Counting the levels of NH⁷⁺ under −25/18 at R = 1.2

An electron in ℝ³ has H = −½Δ − 7/r_A − 1/r_B in atomic units, with A and B fixed 1.2 apart. How many states, not counting spin, lie below E = −25/18?

Intervals for energies are rounded outwards (lower ends down, upper ends up). The percentage comes from the printed numbers.

The united atom, of charge 8, has n < 24/5 there, or 1 + 4 + 9 + 16 = 30 states. The classical phase space holds 36.1. None of this is a proof.

With ξ = (r_A+r_B)/1.2, η = (r_B−r_A)/1.2 and axial angular momentum ±m, 2r_Ar_B(H + 25/18) splits into
X = −∂(ξ²−1)∂ + m²/(ξ²−1) + (ξ²−1) − 9.6ξ and Y = −∂(1−η²)∂ + m²/(1−η²) + (1−η²) − 7.2η.
Its positive prefactor keeps the number of negative directions, so each pair of eigenvalues with αᵢ + βⱼ < 0 is one level under −25/18, whose united-atom name has l = j+m and n = i+l+1. On Laguerre and Legendre series X and Y are diagonal plus squares. Dropping all squares gives αᵢ ≥ 2(2i+m+1) − m²/4 − 27.84 and βⱼ ≥ l(l+1) − 7.2. Keeping the squares among the first N and L coefficients raises these floors, and setting the other coefficients to zero gives ceilings. That brackets the number of levels at each m:
N | L | m=0 | m=1 | m=2 | m=3 | m≥4 | states | time
0 | 0 | 0–35 | 0–24 | 0–16 | 0–8 | 0–3 | 0–137 | 5 ms
2 | 3 | 5–29 | 5–16 | 3–8 | 1–2 | 0 | 23–81 | 30 ms
3 | 5 | 9–21 | 6–11 | 3–5 | 1 | 0 | 29–55 | 30 ms
4 | 7 | 10–17 | 6–9 | 3–4 | 1 | 0 | 30–45 | 30 ms
5 | 9 | 10–14 | 6–7 | 3 | 1 | 0 | 30–36 | 40 ms
6 | 12 | 10–12 | 6 | 3 | 1 | 0 | 30–32 | 40 ms
8 | 16 | 10 | 6 | 3 | 1 | 0 | 30 | 60 ms

Here are the eigenvalues, each certified to a unit in its last place, and the last β with which each α has a negative sum. All of them grow with m, so the first empty m ends the list.
m = 0: α = −19.4, −12.4, −7.4, −1.1, 7.2, …; β = −3.5, 3.1, 7.7, 13.1, 20.8, …. −19.4 pairs up to 13.1 (1sσ to 4fσ); −12.4 pairs up to 7.7 (2sσ to 4dσ); −7.4 pairs up to 3.1 (3sσ, 4pσ); −1.1 pairs up to −3.5 (4sσ).
m = 1: α = −19.3, −11.9, −5.3, 2.3, …; β = 0.6, 6.8, 13.0, 20.8, …. −19.3 pairs up to 13.0 (2pπ to 4fπ); −11.9 pairs up to 6.8 (3pπ, 4dπ); −5.3 pairs up to 0.6 (4pπ).
m = 2: α = −19.0, −11.0, −3.2, …; β = 5.7, 12.6, 20.7, …. −19.0 pairs up to 12.6 (3dδ, 4fδ); −11.0 pairs up to 5.7 (4dδ).
m = 3: α = −18.6, −9.9, …; β = 12.2, 20.6, …. −18.6 pairs up to 12.2 (4fφ).
m = 4: α = −18.1, …; β = 20.4, …. No sum is negative.
That makes exactly 10 + 2×(6 + 3 + 1) = 30 states.

The last level in is 4sσ, in [−1.805, −1.804], and the first out is 5dσ, in [−1.350, −1.349]. Phase space was 20% too high.

At R = 2.4, X's last terms become 4(ξ²−1) − 19.2ξ, and Y's 4(1−η²) − 14.4η.
m = 0: α = −23.0, −16.7, −8.8, 2.1, 15.3, …; β = −8.4, 2.7, 10.9, 16.3, 23.3, …. −23.0 pairs up to 16.3 (1sσ to 4fσ); −16.7 pairs up to 16.3 (2sσ to 5fσ); −8.8 pairs up to 2.7 (3sσ, 4pσ); 2.1 pairs up to −8.4 (4sσ).
m = 1: α = −22.3, −14.1, −4.2, 8.0, …; β = −2.1, 7.9, 15.6, 23.2, …. −22.3 pairs up to 15.6 (2pπ to 4fπ); −14.1 pairs up to 7.9 (3pπ, 4dπ); −4.2 pairs up to −2.1 (4pπ).
m = 2: α = −21.2, −11.3, 0.2, …; β = 4.8, 14.3, 22.9, …. −21.2 pairs up to 14.3 (3dδ, 4fδ); −11.3 pairs up to 4.8 (4dδ).
m = 3: α = −19.6, −8.3, …; β = 12.6, 22.4, …. −19.6 pairs up to 12.6 (4fφ).
m = 4: α = −17.9, …; β = 21.7, …. No sum is negative.
That makes exactly 11 + 2×(6 + 3 + 1) = 31 states. From R = 1.2, the list gains 5fσ.

At R = 4.8, X's last terms become 16(ξ²−1) − 38.4ξ, and Y's 16(1−η²) − 28.8η.
m = 0: α = −35.6, −24.5, −8.9, 10.1, 31.8, …; β = −18.6, 0.7, 16.6, 27.5, 32.9, 41.3, …. −35.6 pairs up to 32.9 (1sσ to 5gσ); −24.5 pairs up to 16.6 (2sσ to 4dσ); −8.9 pairs up to 0.7 (3sσ, 4pσ); 10.1 pairs up to −18.6 (4sσ).
m = 1: α = −31.6, −17.7, −0.3, 20.2, …; β = −8.1, 9.6, 23.6, 32.9, …. −31.6 pairs up to 23.6 (2pπ to 4fπ); −17.7 pairs up to 9.6 (3pπ, 4dπ); −0.3 pairs up to −8.1 (4pπ).
m = 2: α = −27.1, −11.0, 8.2, …; β = 2.7, 19.0, 31.4, …. −27.1 pairs up to 19.0 (3dδ, 4fδ); −11.0 pairs up to 2.7 (4dδ).
m = 3: α = −22.3, −4.2, …; β = 13.9, 28.9, …. −22.3 pairs up to 13.9 (4fφ).
m = 4: α = −17.2, …; β = 25.7, …. No sum is negative.
That makes exactly 11 + 2×(6 + 3 + 1) = 31 states. From R = 1.2, the list gains 5gσ.